Ground-state bootstrap of coupled anharmonic modes

On the whole of ℝ², with ħ = 1, H = ½(p_x² + p_y²) + V and
  V = x² + 0.1x⁴ − 2y² + y⁴ + 0.1x²y² − 0.1y.
Bound the ground energy E₀ on both sides.

Bounds, including derived ones, are rounded outwards (lower ones down, upper ones up). Widths and growth factors come from the printed numbers, and keep two significant digits.

The ground state is invariant under x → −x. The partial derivatives of V are
  V_x = 0.4x³ + 0.2xy² + 2x
  V_y = 0.2x²y + 4y³ − 4y − 0.1
Stationarity, ⟨[H, O]⟩ = 0, gives
  O = xp_x: ⟨p_x²⟩ = 0.4⟨x⁴⟩ + 0.2⟨x²y²⟩ + 2⟨x²⟩
  O = yp_y: ⟨p_y²⟩ = 0.2⟨x²y²⟩ + 4⟨y⁴⟩ − 4⟨y²⟩ − 0.1⟨y⟩
  O = p_y: 0.2⟨x²y⟩ + 4⟨y³⟩ − 4⟨y⟩ − 0.1 = 0
So E₀ = ⟨ε⟩, with ε = 0.3x⁴ + 0.3x²y² + 3y⁴ + 2x² − 4y² − 0.15y.

Every state has ⟨O†O⟩ ≥ 0, and the ground state also has ⟨O†[H, O]⟩ ≥ 0, as O cannot lower its energy. For O = ∂_x + W, with a polynomial W, these are ⟨P⟩ ≥ 0 and ⟨N⟩ ≥ 0, where
  P = xV_x + W² − W_x, N = ½V_xx − 2WV_x + 0.5|∇W|², and likewise in the other variables.

From below:
  O = ∂_x + 1.5x: P₁ = 0.4x⁴ + 0.2x²y² + 4.25x² − 1.5
  O = ∂_y − 0.1 + 0.5y + 0.1y²: P₂ = 0.2x²y² + 4.01y⁴ + 0.1y³ − 3.77y² − 0.4y − 0.49
  ε − 0.5P₁ − 0.5P₂ = 0.1x⁴ + 0.1x²y² + 0.995y⁴ − 0.05y³ − 0.125x² − 2.115y² + 0.05y + 0.995
This equals −0.16 + vᵀGv, where the positive pivots of G's Gaussian elimination show that it is a sum of squares:
  v = (y², x², y, 1), G = [0.995, 0.05, −0.025, −1.06; 0.05, 0.1, 0, −0.0625; −0.025, 0, 0.005, 0.025; −1.06, −0.0625, 0.025, 1.155], pivots ≈ 1.0, 0.097, 0.0044, 0.024
Hence E₀ ≥ −0.16.

From above:
  O = ∂_x + 1.6x: N₃ = −1.28x⁴ − 0.64x²y² − 5.8x² + 0.1y² + 2.28
  O = ∂_y + 2.4y: N₄ = −0.96x²y² − 19.2y⁴ + 0.1x² + 25.2y² + 0.48y + 0.88
  −ε − 0.33N₃ − 0.16N₄ = 0.1224x⁴ + 0.0648x²y² + 0.072y⁴ − 0.102x² − 0.065y² + 0.0732y − 0.8932
This equals −0.98 + vᵀGv:
  v = (y², x², y, 1), G = [0.072, 0.0324, 0, −0.06; 0.0324, 0.1224, 0, −0.051; 0, 0, 0.055, 0.0366; −0.06, −0.051, 0.0366, 0.0868], pivots ≈ 0.072, 0.11, 0.055, 0.0071
Hence E₀ ≤ 0.98.

Give weight 1 to x and y and weight 2 to each momentum. Both conditions, for all O up to a total weight, and stationarity, for products of two such O, form a semidefinite program in the moments. Its least and greatest ⟨H⟩ bound E₀, and its duals are checked exactly. The width between the bounds is relative to the zero-point energy, E₀ − min V ≈ 1.72.

constraints | free moments | lower | upper | width | seconds
⟨V⟩ with position moments only | 8 | −1.1007 | none | — | 0.02
weight 2, without ⟨O†[H, O]⟩ ≥ 0 | 7 | −0.13 | none | — | 0.03
weight 2 (8 operators) | 10 | −0.13 | 0.92 | 0.61 | 0.04
weight 3 (16 operators) | 20 | 0.586 | 0.86 | 0.16 | 0.08
weight 4 (30 operators) | 30 | 0.62149 | 0.688 | 0.039 | 0.3
weight 5 (50 operators) | 48 | 0.6218674 | 0.6230 | 6.6×10⁻⁴ | 0.9
weight 6 (80 operators) | 65 | 0.62187210 | 0.6218741 | 1.2×10⁻⁶ | 4
weight 7 (120 operators) | 93 | 0.62187221 | 0.62187223 | 1.2×10⁻⁸ | 16

Trial states give E₀ ≤ 0.62200 (Hartree product) and E₀ ≤ 0.62187223 (44 oscillator states a variable). The bootstrap's upper bound passes the first at weight 6.

With constraints left out at weight 5, each bound's distance from the opposite end of the best interval, [0.62187221, 0.62187223], grows by the factor in brackets:

restriction | lower | upper
no product of two momenta | 0.62129 (×120) | 0.700 (×69)
⟨O†O⟩ only without momenta | 0.6179 (×820) | 0.642 (×18)
⟨O†O⟩ only to weight 4 | 0.621820 (×11) | 0.635 (×12)
no O of weight 5 acts on x | 0.621837 (×7.3) | 0.6239 (×1.8)
no O of weight 5 acts on y | 0.62149 (×79) | 0.688 (×59)

The same constraints bound other means. The further columns are uncertified.

mean of | certified at weight 5 | a loose optimum at weight 2, without ⟨O†[H, O]⟩ ≥ 0 | Hartree product state
y | [0.1370, 0.1386] | 0.012 | 0.14
x² | [0.31724, 0.31725] | 0.33 | 0.32
y² | [0.57749, 0.57776] | 1.04 | 0.58
x²y² | [0.18075, 0.18084] | 0.34 | 0.18
x⁴ | [0.29531, 0.29533] | 0.11 | 0.30
p_x² | [0.78878, 0.78879] | 0.76 | 0.79

The covariance of x² and y² is in [−0.00255, −0.00236], so they are anticorrelated. The variance of y is at least 0.558, so the dipole sum rule makes its polarizability at least 4 × 0.558² ≥ 1.245. The harmonic approximation min V + ½Σω, with min V ≈ −1.101 and ω ≈ 1.48, 2.88, gives 1.079, which is provably too high.